When does a Dirac level dive? Critical couplings of the well 1/(1 + r²)

In the continuum in three dimensions (ħ = c = 1, unit mass), the radial Dirac equations are G′ + κG/r = (1 + E − V)F and F′ − κF/r = (1 − E + V)G. Here V = −ζf, with f = 1/(1 + r²). For κ = −1, 1 and −2, bound the ζ at which the lowest level reaches the lower continuum, E = −1. Errors are relative to that ζ.

Bounds are rounded outwards (lower ones down, upper ones up). Errors come from the printed numbers.

At E = −1, eliminating F leaves the form ∫[(G′ + κG/r)²/(ζf) + (2 − ζf)G²] dr, which is positive until the level dives. Completing the square with any y(r) gives ζ ≥ inf L, where L = (2 + y′ − 2κy/r)/((1 + y²)f). Setting the form to zero for a trial G, with averages in G², gives ζ ≤ (1 + √(1 + PK))/P, with P = ⟨f⟩ and K = ⟨(G′/G + κ/r)²/f⟩. From a simple start, and with coefficients from convex optimization, each step adds the term that does best and can be rounded and proved in interval arithmetic, with near ties going to the shorter formula. A few of the others, picked by rank, are compared with it, using unrounded and uncertified optima. The tables give L at a few radii, the lower bound's error, and the time to round and prove it. Errors are measured from the middle of a validated node count's interval.

Take κ = −1.
1. With y = 0.6, L = (2 + 1.2/r)/(1.36f) ≥ 3.99, tightest at r ≈ 0.58.
2. Adding r/√(4 + r²) removes 90% of the error. That gain would be 94% as large with e^(−0.5r) and 39% with r e^(−r). The constant drops out. With y = 2r/√(4 + r²), y′ + 2y/r = 4(6 + r²)/(4 + r²)^(3/2) and L ≥ 4.9, tightest at r ≈ 0.63.
3. Adding r/(4 + r²) removes 89% of the error. That gain would be 70% as large with r/√(1 + r²) and under 1% with √r. With y = 4r/√(4 + r²) − 4.014r/(4 + r²), y′ + 2y/r = 8(6 + r²)/(4 + r²)^(3/2) − 4.014(12 + r²)/(4 + r²)² and L ≥ 4.989, tightest at r ≈ 0 and 0.88.
4. Adding r/√(1 + r²) removes 63% of the error. That gain would be 94% as large with r/(1 + r²) and 36% with e^(−0.5r). With y = 4.5r/√(4 + r²) − 5.74r/(4 + r²) + 0.1862r/√(1 + r²), y′ + 2y/r = 9(6 + r²)/(4 + r²)^(3/2) − 5.74(12 + r²)/(4 + r²)² + 0.1862(3 + 2r²)/(1 + r²)^(3/2) and L ≥ 4.9959, tightest at r ≈ 0.49 and 1.3.
A node count gives 4.99999 < ζ < 5.00001.
step | L(0.1) | L(0.34) | L(0.61) | L(1) | L(2) | error | time
1 | 10.40 | 4.54 | 4.00 | 4.71 | 9.56 | 20% | 20 ms
2 | 4.994 | 4.944 | 4.901 | 5.005 | 6.280 | 2.0% | 50 ms
3 | 4.990 | 4.992 | 4.992 | 4.991 | 5.233 | 0.22% | 0.1 s
4 | 5.0027 | 4.9973 | 4.9967 | 4.9986 | 5.0688 | 0.082% | 0.2 s
G = r e^(−2.1r) has P ≈ 0.683039 and K = ⟨2.1²/f⟩ = 7.41, so ζ ≤ 5.069 (1.4%). G = r^(3/2) e^(−3r) has P ≈ 0.703359 and K = ⟨(0.5/r − 3)²/f⟩ = 31/4 = 7.75, so ζ ≤ 5.033 (0.66%).

Take κ = 1.
1. With y = −0.6, L = (2 + 1.2/r)/(1.36f) ≥ 3.99, tightest at r ≈ 0.58.
2. Adding 1/√r removes 94% of the error. That gain would be 97% as large with r/(0.2 + r). With y = 1.7 − 1.738/√r, y′ − 2y/r = −3.4/r + 4.345/r^(3/2) and L ≥ 5.87, tightest at r ≈ 0.32 and 0.98.
3. Adding r e^(−r) removes 70% of the error. That gain would be 95% as large with r/(0.2 + r). With y = 2.43 − 1.97/√r − 1.25r e^(−r), y′ − 2y/r = −4.86/r + 4.925/r^(3/2) + 1.25(1 + r)e^(−r) and L ≥ 5.961, tightest at r ≈ 0.46.
A node count gives 5.9999 < ζ < 6.0001.
step | L(0.1) | L(0.34) | L(0.61) | L(1) | L(2) | error | time
1 | 10.40 | 4.54 | 4.00 | 4.71 | 9.56 | 34% | 10 ms
2 | 6.91 | 5.88 | 5.96 | 5.88 | 7.51 | 2.2% | 0.1 s
3 | 6.836 | 5.976 | 5.966 | 5.969 | 6.111 | 0.65% | 0.2 s
G = r² e^(−2.8r) has P ≈ 0.586753 and K = ⟨(3/r − 2.8)²/f⟩ = 9.34, so ζ ≤ 6.043 (0.72%). G = r^(5/2) e^(−3.4r) has P ≈ 0.587517 and K = ⟨(3.5/r − 3.4)²/f⟩ = 9.264, so ζ ≤ 6.023 (0.38%).

Take κ = −2.
1. With y = 0.7, L = (2 + 2.8/r)/(1.49f) ≥ 5.99, tightest at r ≈ 0.70.
2. Adding r/√(4 + r²) removes 87% of the error. That gain would be 98% as large with ln(1 + 0.5r). The constant drops out. With y = 2.1r/√(4 + r²), y′ + 4y/r = 8.4(5 + r²)/(4 + r²)^(3/2) and L ≥ 6.87, tightest at r ≈ 0.81.
3. Adding r/(4 + r²) removes 89% of the error. That gain would be 69% as large with r/√(1 + r²). With y = 4.1r/√(4 + r²) − 4.21r/(4 + r²), y′ + 4y/r = 16.4(5 + r²)/(4 + r²)^(3/2) − 4.21(20 + 3r²)/(4 + r²)² and L ≥ 6.986, tightest at r ≈ 0 and 0.97.
A node count gives 6.99999 < ζ < 7.00001.
step | L(0.2) | L(0.46) | L(0.72) | L(1.1) | L(2) | error | time
1 | 11.17 | 6.58 | 6.00 | 6.74 | 11.41 | 14% | 20 ms
2 | 7.19 | 7.01 | 6.88 | 6.97 | 8.33 | 1.9% | 50 ms
3 | 6.990 | 6.996 | 6.992 | 6.989 | 7.277 | 0.20% | 0.1 s
G = r² e^(−3.1r) has P ≈ 0.628213 and K = ⟨3.1²/f⟩ = 17.11, so ζ ≤ 7.048 (0.69%). G = r^(5/2) e^(−3.9r) has P ≈ 0.644264 and K = ⟨(0.5/r − 3.9)²/f⟩ = 17.6365, so ζ ≤ 7.0097 (0.14%).

The local and trial bounds alone prove that κ = −1 dives before κ = 1, and prove that κ = 1 dives before κ = −2.